Onsager's bound for 8 line charges in a round harmonic trap

8 classical line charges (or point vortices) move in a plane, each of charge q = 1. A pair at distance r has the energy −qq′ ln r, and the trap gives each particle ρ²/2, where ρ is its distance from the centre. A charge 2 of the same sign is fixed at the centre. Enclose the lowest energy E₀.

Bounds are rounded outwards (lower ones down, upper ones up). Gaps come from the printed bounds.

Onsager's idea is to smear each charge over a disc of radius a. By Newton's theorem that can only lower the repulsions, and it adds the self-energy q²(1/8 − ½ ln a). The result is a charged fluid, whose energy is convex in its density, so it can't lie below the fluid's equilibrium.

The fluid. A layer that encloses the charge y balances at ρ² = y, and adds (y/2)(1 − ln y) per unit charge, whose integral is y²(3/8 − ¼ ln y). Here y runs from 2 to 10, so ρ runs from 1.4142 to 3.1623 and the energy is −20.8715.

Smearing also raises a particle's trap energy by (1/4)qa². The two costs are least at a² = q, when the disc has the fluid's density, and then total q²(3/8 − ½ ln a). So a = 1, and with the unrounded a each particle costs 0.375. Subtracting 3.0000 gives E₀ ≥ −23.8715.

The best of 300 numerical descents gives −23.8715 ≤ E₀ ≤ −23.8222. Its particles lie at these ρ:
fluid | crystal | 2a | median distance to the nearest particle
1.41–3.16 | 8 at 2.35 | 2.00 | 1.79

Overlapping discs account for 6.2% of the gap (uncertified, from unrounded values): 8 pairs within 2.00, the closest at 1.79. The rest is the smeared crystal's energy above the fluid's. Relative to Σq² = 8, the gap is 0.62%. Other shapes, each at its best size, do no better:
smearing | lower bound | gap
hollow rings | −24.258 | 5.4%
Gaussian clouds | −24.026 | 2.5%